Two electrons on a ring with a barrier

Two electrons (ħ = m = 1) move in the continuum on a ring of circumference 12, with −6 ≤ x ≤ 6, in the potential v(x) = 0.5χ[−0.25, 0.25], where χ is 1 on its interval and 0 elsewhere. They have the softened Coulomb repulsion w(r) = 1/√(r² + 0.25) along the chord r = (12/π)|sin(πΔx/12)|. E is the lowest singlet without flux. What does a flux Φ of half a quantum do?

Bounds, including those on w and one-electron levels, are rounded outwards (lower ones down, upper ones up). Tabulated gaps come from the printed numbers.

The lowest one-electron levels are:
Φ | orbital | free wavenumber | energy to first order in v | certified at least
0 | 1 | 0 | 0 + 0.021 | 0.013
0 | 2, 3 | ±(1/6)π | 0.137 + 0.021 ± 0.021 | 0.137, 0.175
½ | 1, 2 | ±(1/12)π | 0.034 + 0.021 ± 0.021 | 0.034, 0.066
Dropping w gives E ≥ 2 × 0.013 = 0.026, and w ≥ w(12/π) ≥ 0.259 raises that to 0.285.

A preliminary trial state gives E ≤ 0.41. Bazley's inequality w ≥ P[P(w + c)⁻¹P]⁻¹P − c holds for any projection P and shift c > 0. If P keeps the orbital products with energy under the cutoff 0.41 + c, all others stay at or above 0.41, and a finite matrix gives the bound. For the orbitals (1,1) alone, ⟨w⟩ ≈ 0.591 would become 1/0.8444 − 0.7 ≈ 0.484 at c = 0.7. The cutoff 1.11 keeps 13 singlets and gives 0.407. The best trial state's main configurations in the first eight orbitals have these uncertified weights.
orbitals | energy | in that matrix's lowest state | in the best trial state
(1,1) | 2 × 0.013 = 0.026 | 0.7337 | 0.7314
(2,2) | 2 × 0.137 = 0.274 | 0.1577 | 0.1590
(3,3) | 2 × 0.175 = 0.350 | 0.0698 | 0.0704
(1,3) | 0.013 + 0.175 = 0.188 | 0.0385 | 0.0387
all others | – | 0.0003 | 0.0005

Rayleigh–Ritz gives upper bounds, and gaps are relative to w's effect, 0.382.
c | cutoff | states | lower | upper | gap | time
0.7 | 1.11 | 13 | 0.40736 | 0.40772 | 0.094% | 20 ms
3 | 3.41 | 38 | 0.407491 | 0.407544 | 0.014% | 30 ms
10 | 10.41 | 127 | 0.4075097 | 0.4075153 | 0.0015% | 40 ms
At the fixed cutoff 3.41, c = 0.15 gives 0.407367, c = 1.5 gives 0.407462, c = 3 gives 0.407491 and c = 3.3 gives only the omitted states' 3.41 − 3.3 = 0.11. Altogether 0.4075097 ≤ E ≤ 0.4075153. Even without w, the enclosures of the orbital energies would leave a gap of 2.1×10⁻⁶.

The same method encloses the other states.
state | bound without w | main orbitals and weight | lower | upper | minus E
lowest triplet at Φ = 0 | 0.150 | (1,2), 98% | 0.4603130 | 0.4603167 | [0.0527977, 0.0528070]
lowest singlet at Φ = ½ | 0.068 | (1,1), 45% | 0.4560907 | 0.4560944 | [0.0485754, 0.0485847]
lowest triplet at Φ = ½ | 0.100 | (1,2), 98% | 0.4123023 | 0.4123078 | [0.0047870, 0.0047981]
The flux raises the ground state by between 0.0047870 and 0.0047981. The ground state is a singlet at Φ = 0 and a triplet at Φ = ½.

Other repulsions give:
w | ground state at Φ = 0 | at Φ = ½ | shift
0.1/√(r² + 0.25) | singlet [0.08219, 0.08220] | singlet [0.13042, 0.13043] | [0.04822, 0.04824]
0.25/√(r² + 0.25) | singlet [0.15020, 0.15021] | triplet [0.18118, 0.18120] | [0.03097, 0.03100]
0.5/√(r² + 0.25) | singlet [0.24448, 0.24450] | triplet [0.25956, 0.25957] | [0.01506, 0.01509]
1.5/√(r² + 0.25) | singlet [0.55948, 0.55949] | triplet [0.56138, 0.56139] | [0.00189, 0.00191]